Three to six bosons of nucleon mass with a Yukawa force: energy bounds

N bosons of nucleon mass move in the three-dimensional continuum at zero total momentum, with H = Σpᵢ²/2m + Σv(rᵢⱼ) and
v(r) = −58.5 exp(−0.7r)/r.
Energies are in MeV and lengths in fm, with ħ²/m = 41.47. N = 3 and 4 model the triton and ⁴He, whose spin and isospin allow a symmetric function of space; N = 5 and 6 are not nuclei. Bound the ground-state energy E for N = 3 to 6, and decide which clusters are stable.

Bounds and ranges are rounded outwards (lower ends down, upper ends up), with pair levels rounded down, and ⟨h⟩ and its terms up. Percentages come from the printed numbers, and those after ≤ are rounded up.

Pair bounds. E is at least the number of pairs times the lowest level of h = −a∇² + v. Dropping each pair's overall motion gives a = 41.47/(N − 1); the Hall–Post identity Σ(pᵢ − pⱼ)² = NΣpᵢ² − (Σpᵢ)² drops nothing and gives a = 82.94/N. From above, exp(−Σrᵢⱼ²/2Ns) gives each pair ⟨h⟩ = 3a/4s + ⟨v⟩. Percentages are gaps to the best upper bound, relative to its size.

N = 3. With a = 20.735, E ≥ 3 × (−12.37) = −37.11 (218%); with a ≈ 27.65, E ≥ 3 × (−5.21) = −15.63 (34%, 0.02 s). At s = 1.62, E ≤ 3 × (12.80 − 13.95) = −3.45; a function of Σrᵢⱼ² reaches −9.17.

N = 4. With a ≈ 13.82, E ≥ 6 × (−29.51) = −177.06 (207%); with a = 20.735, E ≥ 6 × (−12.37) = −74.22 (29%, 0.01 s). At s = 0.637, E ≤ 6 × (24.42 − 30.89) = −38.82; a function of Σrᵢⱼ² reaches −50.02.

N = 5. With a ≈ 10.37, E ≥ 10 × (−48.3) = −483.0 (194%); with a = 16.588, E ≥ 10 × (−20.7) = −207.0 (26%, 0.02 s). At s = 0.356, E ≤ 10 × (34.95 − 48.01) = −130.60; a function of Σrᵢⱼ² reaches −148.59.

N = 6. With a = 8.294, E ≥ 15 × (−67.7) = −1015.5 (183%); with a ≈ 13.82, E ≥ 15 × (−29.6) = −444.0 (24%, 0.01 s). At s = 0.231, E ≤ 15 × (44.89 − 65.19) = −304.50; a function of Σrᵢⱼ² reaches −330.83.

Upper bounds from sums of K Gaussians exp(−Σcᵢⱼrᵢⱼ²), symmetrized as needed:
system | K | E ≤ | gap to the best lower bound | time
N = 3 | 1 | −3.47 | 104% | 0.02 s
N = 3 | 4 | −11.41 | 36% | 0.2 s
N = 3 | 12 | −11.66 | 34% | 0.3 s
N = 3 | 32 | −11.66 | 34% | 2.8 s
N = 4 | 1 | −38.88 | 61% | 0.02 s
N = 4 | 4 | −57.23 | 29% | 0.3 s
N = 4 | 10 | −57.60 | 29% | 1.0 s
N = 4 | 24 | −57.63 | 29% | 10 s
N = 5 | 1 | −130.6 | 46% | 0.04 s
N = 5 | 2 | −161.8 | 27% | 0.8 s
N = 5 | 6 | −164.3 | 26% | 5.4 s
N = 5 | 14 | −164.4 | 26% | 37 s
N = 6 | 1 | −304.7 | 39% | 0.3 s
N = 6 | 2 | −355.4 | 25% | 8.7 s
N = 6 | 4 | −358.1 | 24% | 30 s
N = 6 | 7 | −358.6 | 24% | 105 s
Temple's inequality is not used, as it needs ⟨H²⟩, which for this potential and these states was not available in closed form.

Uncertified moments, in h's lowest level / in the last trial state:
N | ⟨T⟩ | rms r | R: probability of r < R
3 | 56.68 / 51.24 | 2.376 / 2.298 | 0.65: 0.101 / 0.079; 1.7: 0.506 / 0.482; 4.5: 0.949 / 0.963
4 | 188.0 / 169.2 | 1.505 / 1.435 | 0.44: 0.100 / 0.072; 1.1: 0.495 / 0.467; 2.8: 0.950 / 0.970
5 | 431.2 / 386.5 | 1.120 / 1.065 | 0.34: 0.101 / 0.069; 0.84: 0.501 / 0.470; 2.1: 0.953 / 0.976
6 | 817.6 / 730.4 | 0.8982 / 0.8529 | 0.27: 0.096 / 0.063; 0.68: 0.501 / 0.468; 1.6: 0.943 / 0.970
Dividing ⟨h⟩'s excess by h's even-parity gap bounds the chance that a pair is outside that level: (−3.886 + 5.21)/5.21 ≤ 26% for N = 3, (−9.605 + 12.37)/12.37 ≤ 23% for N = 4, (−16.44 + 20.7)/20.7 ≤ 21% for N = 5 and (−23.90 + 29.6)/29.6 ≤ 20% for N = 6.

Results. Two particles have energy in [−0.45930, −0.45929] MeV. For N = 3, −15.63 ≤ E ≤ −11.66: it is 11.2 to 15.2 MeV below its lowest break-up threshold. For N = 4, −74.22 ≤ E ≤ −57.63: it is 42 to 63 MeV below its lowest break-up threshold. For N = 5, −207.0 ≤ E ≤ −164.4: it is 90 to 150 MeV below its lowest break-up threshold. For N = 6, −444.0 ≤ E ≤ −358.6: it is 151 to 280 MeV below its lowest break-up threshold.